Three electrons on a ring with a barrier

Three electrons (ħ = m = 1) move in the continuum on a ring of circumference 6, with −3 ≤ x ≤ 3, in the potential v(x) = 0.5χ[−0.25, 0.25], where χ is 1 on its interval and 0 elsewhere. They have the softened Coulomb repulsion w(r) = 1/√(r² + 0.0625) along the chord r = (6/π)|sin(πΔx/6)|. E is the lowest doublet without flux. What does a flux Φ of half a quantum do?

Bounds, including those on w and one-electron levels, are rounded outwards (lower ones down, upper ones up). Gaps come from the printed numbers.

The lowest one-electron levels are:
Φ | orbital | free wavenumber | energy to first order in v | certified at least
0 | 1 | 0 | 0 + 0.042 | 0.034
0 | 2, 3 | ±(1/3)π | 0.548 + 0.042 ± 0.040 | 0.550, 0.628
0 | 4, 5 | ±(2/3)π | 2.193 + 0.042 ± 0.034 | 2.200, 2.271
½ | 1, 2 | ±(1/6)π | 0.137 + 0.042 ± 0.041 | 0.137, 0.211
½ | 3, 4 | ±(1/2)π | 1.234 + 0.042 ± 0.038 | 1.237, 1.314
Dropping w gives E ≥ 2 × 0.034 + 0.550 = 0.618, and w ≥ w(6/π) ≥ 0.519 for each of three pairs raises that to 2.175.

A preliminary trial state gives E ≤ 3.23. Bazley's inequality w ≥ P[P(w + c)⁻¹P]⁻¹P − c holds for any projection P and shift c > 0. If P keeps the orbital products with energy under the cutoff 3.23 + 3c, all others stay at or above 3.23, and a finite matrix gives the bound. Projected singly, the pairs in the orbitals (1,1,2), even or odd under exchange, would trade means for harmonic means:
pair | number | ⟨w⟩ | 1/⟨1/(w + 0.05)⟩ − 0.05
(1,1) even | 1 | 1.153 | 0.814
(1,2) odd | 1.5 | 1.144 − 0.498 ≈ 0.646 | 0.608
(1,2) even | 0.5 | 1.144 + 0.498 ≈ 1.642 | 1.175
First order is about 0.618 + 1.153 + 1.5 × 0.646 + 0.5 × 1.642 ≈ 3.561. The cutoff 3.38 keeps 22 doublets and gives 3.136. The best trial state's main configurations in the first eight orbitals have these uncertified weights.
orbitals | energy | in that matrix's lowest state | in the best trial state
(1,1,2) | 2 × 0.034 + 0.550 = 0.618 | 0.8971 | 0.8523
(2,3,3) | 0.550 + 2 × 0.628 = 1.806 | 0.0608 | 0.0814
(1,2,5) | 0.034 + 0.550 + 2.271 = 2.855 | 0.0157 | 0.0238
(1,3,4) | 0.034 + 0.628 + 2.200 = 2.862 | 0.0158 | 0.0235
(1,2,3) | 0.034 + 0.550 + 0.628 = 1.212 | 0.0097 | 0.0103
(2,4,4) | 0.550 + 2 × 2.200 = 4.950 | left out | 0.0022
(2,5,5) | 0.550 + 2 × 2.271 = 5.092 | left out | 0.0020
all others | – | 0.0009 | 0.0045

Rayleigh–Ritz gives upper bounds, and gaps are relative to w's effect, 2.60.
c | cutoff | states | lower | upper | gap | time
0.05 | 3.38 | 22 | 3.13 | 3.26 | 5.0% | 20 ms
1 | 6.23 | 55 | 3.189 | 3.231 | 1.6% | 30 ms
3 | 12.23 | 151 | 3.2110 | 3.2207 | 0.37% | 40 ms
7 | 24.23 | 404 | 3.2168 | 3.2186 | 0.069% | 90 ms
15 | 48.23 | 1132 | 3.21793 | 3.21819 | 0.010% | 0.61 s
So 3.21793 ≤ E ≤ 3.21819. The trial state has ⟨Σw⟩ ≈ 2.35 and largest natural occupations 1.774, 0.974, 0.196, 0.030.

The same method encloses the other states.
state | bound without w | main orbitals and weight | lower | upper | minus E
lowest quartet at Φ = 0 | 1.212 | (1,2,3), 99% | 3.328163 | 3.328178 | [0.109973, 0.110248]
lowest doublet at Φ = ½ | 0.485 | (1,1,2), 85% | 3.08929 | 3.08955 | [−0.12890, −0.12838]
lowest quartet at Φ = ½ | 1.585 | (1,2,3), 99% | 3.696102 | 3.696115 | [0.477912, 0.478185]
The flux lowers the ground state by between 0.12838 and 0.12890. The ground state is a doublet at both fluxes.

Other repulsions give:
w | ground state at Φ = 0 | at Φ = ½ | shift
0.1/√(r² + 0.0625) | doublet [0.90830, 0.90836] | doublet [0.77752, 0.77757] | [−0.13084, −0.13073]
0.25/√(r² + 0.0625) | doublet [1.32774, 1.32795] | doublet [1.19848, 1.19869] | [−0.12947, −0.12905]
0.5/√(r² + 0.0625) | doublet [1.99118, 1.99172] | doublet [1.86307, 1.86361] | [−0.12865, −0.12757]
1.5/√(r² + 0.0625) | doublet [4.35738, 4.35809] | doublet [4.22726, 4.22797] | [−0.13083, −0.12941]